Counting the bound states of the well e^(−r) + r e^(−3r)

In the continuum in three dimensions, H = −∇² + V(r) (ħ = 1, mass ½), with V(r) = −80(e^(−r) + r e^(−3r)). For E = 0, −9 and −24, limit the number N(ℓ) of levels below E with angular momentum ℓ, and the total Σ(2ℓ + 1)N(ℓ).

Limits and their constants are rounded outwards to the digits shown (lower ones down, upper ones up), before being turned into whole counts. The tables' limits and the percentages come from the printed numbers.

In t = ln r, N(ℓ) counts the levels of −d²/dt² − q below −λ², where λ = ℓ + ½ and q = r²(E − V). At E = 0, q = 80r²e^(−r) + 80r³e^(−3r), which peaks at r ≈ 1.9. As q ≤ 45.04 ≤ 7.5², only ℓ ≤ 6 can count (Hardy). Each nodal interval needs its own share of ∫q₊^p dt, where q₊ = max(q, 0) (Bargmann for p = 1, otherwise Glaser–Martin–Grosse–Thirring):
∫q₊ dt = 2320/27 ≈ 85.926, times 1/2, gives N ≤ 42.97/λ
∫q₊² dt = 660100/243 ≈ 2716.5, times 3/16, gives N ≤ 509.4/λ³
∫q₊⁴ dt ≈ 3894700, times 945/8192, gives N ≤ 449300/λ⁷
∫√q₊ dt ≈ 18.581, times 2/π, gives N ≤ 11.83, as V is monotonic (Calogero–Cohn)
Solvable wells in t, with y ∝ r^b, give both limits. Morse's c + A(2y − y²) has ⌈(√A − √(λ² − c))/|b| − ½⌉ levels. Pöschl and Teller's c + Ay/(1 + y)² has ⌈(√(A + b²/4) − 2√(λ² − c))/b − ½⌉ levels. A negative count means none. Interval arithmetic proves:
(a) Aimed at ℓ = 4, y = (r/2)^(2/3) allows q ≥ −39.26 + 83(2y − y²), so N ≥ ⌈13.165 − 3√(λ² + 39.26)/2⌉.
(b) Aimed at ℓ = 0, y = (r/1.5)² allows q ≥ −4.09 + 176y/(1 + y)², so N ≥ ⌈6.152 − √(λ² + 4.09)⌉.
(c) Aimed at ℓ = 4, y = (r/1.8)² allows q ≤ 3.22 + 172y/(1 + y)², so N ≤ ⌈6.077 − √(λ² − 3.22)⌉ for λ² > 3.22.
(d) Aimed at ℓ = 0, y = (r/1.6)² allows q ≤ 212y/(1 + y)², so N ≤ ⌈6.798 − λ⌉.
The table has the three integral limits that depend on λ, which are to be rounded down, and the lettered ones, which are to be rounded up. Then come the range that all the limits prove, Calogero and Cohn's included, and the true N from a validated node count.
ℓ | p=1 | p=2 | p=4 | (a) | (b) | (c) | (d) | proved | N
0 | 85.94 | 4080 | 57600000 | 3.73 | 4.06 | none | 6.30 | 5–7 | 6
1 | 28.7 | 151 | 26300 | 3.50 | 3.63 | none | 5.30 | 4–6 | 5
2 | 17.2 | 32.7 | 737 | 3.04 | 2.93 | 4.34 | 4.30 | 4–5 | 4
3 | 12.3 | 11.9 | 69.9 | 2.39 | 2.10 | 3.08 | 3.30 | 3–4 | 3
4 | 9.55 | 5.60 | 12.1 | 1.59 | 1.21 | 1.96 | 2.30 | 2 | 2
5 | 7.82 | 3.07 | 2.96 | 0.65 | 0.29 | 0.88 | 1.30 | 1 | 1
6 | 6.62 | 1.86 | 0.92 | −0.38 | −0.66 | −0.17 | 0.30 | 0 | 0
The total, 91, is bracketed by 5 + 12 + 20 + 21 + 18 + 11 = 87 and 7 + 18 + 25 + 28 + 18 + 11 = 107. For ℓ ≤ 6, Bargmann alone allows 574, and all the integrals 243. Numerically, as λ rises from ½, N drops at λ ≈ 0.731, 2.014, 3.177, 4.258, 5.279 and 6.251. These have Σλ ≈ 21.710 and Σλ³ ≈ 509.20, which are 51% and 99.96% of their Lieb–Thirring limits, 42.97 and 509.4.

At E = −9, q = −9r² + 80r²e^(−r) + 80r³e^(−3r), which peaks at r ≈ 1.2 and vanishes at 2.21. As q ≤ 25.52 ≤ 5.5², only ℓ ≤ 4 can count. The integrals are about 35.545, 636.60, 293520 and 10.301, so N ≤ 17.78/λ, 119.4/λ³, 33860/λ⁷ and 6.56.
(a) Aimed at ℓ = 3, y = r/1.2 allows q ≥ −14.64 + 40(2y − y²), so N ≥ ⌈5.824 − √(λ² + 14.64)⌉.
(b) Aimed at ℓ = 0, y = (r/1.3)^(3/2) allows q ≥ −0.35 + 24(2y − y²), so N ≥ ⌈2.765 − 2√(λ² + 0.35)/3⌉.
(c) Aimed at ℓ = 3, y = (r/1.1)³ allows q ≤ 5.21 + 88y/(1 + y)², so N ≤ ⌈8/3 − 2√(λ² − 5.21)/3⌉ for λ² > 5.21.
(d) Aimed at ℓ = 0, y = (r/0.9)^(5/2) allows q ≤ 0.14 + 136y/(1 + y)², so N ≤ ⌈4.192 − 4√(λ² − 0.14)/5⌉.
ℓ | p=1 | p=2 | p=4 | (a) | (b) | (c) | (d) | proved | N
0 | 35.6 | 956 | 4340000 | 1.96 | 2.24 | none | 3.93 | 3–4 | 3
1 | 11.9 | 35.4 | 1990 | 1.71 | 1.69 | none | 3.03 | 2–4 | 2
2 | 7.12 | 7.65 | 55.5 | 1.25 | 1.05 | 1.99 | 2.22 | 2 | 2
3 | 5.08 | 2.79 | 5.27 | 0.63 | 0.39 | 0.90 | 1.41 | 1 | 1
4 | 3.96 | 1.32 | 0.91 | −0.09 | −0.27 | 0.09 | 0.61 | 0 | 0
The total, 26, is bracketed by 3 + 6 + 10 + 7 = 26 and 4 + 12 + 10 + 7 = 33.

At E = −24, q = −24r² + 80r²e^(−r) + 80r³e^(−3r), which peaks at r ≈ 0.79 and vanishes at 1.30. As q ≤ 11.37 ≤ 3.5², only ℓ ≤ 2 can count. The integrals are about 14.0003, 109.76, 9934.8 and 6.2299, so N ≤ 7.001/λ, 20.58/λ³, 1147/λ⁷ and 3.97.
(a) Aimed at ℓ = 2, y = (r/0.79)^(5/4) allows q ≥ −4.72 + 16(2y − y²), so N ≥ ⌈2.700 − 4√(λ² + 4.72)/5⌉.
(b) Aimed at ℓ = 0, y = (r/0.79)^(3/2) allows q ≥ −0.62 + 11(2y − y²), so N ≥ ⌈1.711 − 2√(λ² + 0.62)/3⌉.
(c) Aimed at ℓ = 2, y = (r/0.75)³ allows q ≤ 2.04 + 38y/(1 + y)², so N ≤ ⌈1.615 − 2√(λ² − 2.04)/3⌉ for λ² > 2.04.
(d) Aimed at ℓ = 0, y = (r/0.65)^(5/2) allows q ≤ 0.08 + 52y/(1 + y)², so N ≤ ⌈2.428 − 4√(λ² − 0.08)/5⌉.
ℓ | p=1 | p=2 | p=4 | (a) | (b) | (c) | (d) | proved | N
0 | 14.1 | 165 | 147000 | 0.91 | 1.08 | none | 2.10 | 2–3 | 2
1 | 4.67 | 6.10 | 67.2 | 0.58 | 0.58 | 1.31 | 1.25 | 1–2 | 1
2 | 2.81 | 1.32 | 1.88 | 0.05 | −0.04 | 0.25 | 0.45 | 1 | 1
The total, 10, is bracketed by 2 + 3 + 5 = 10 and 3 + 6 + 5 = 14.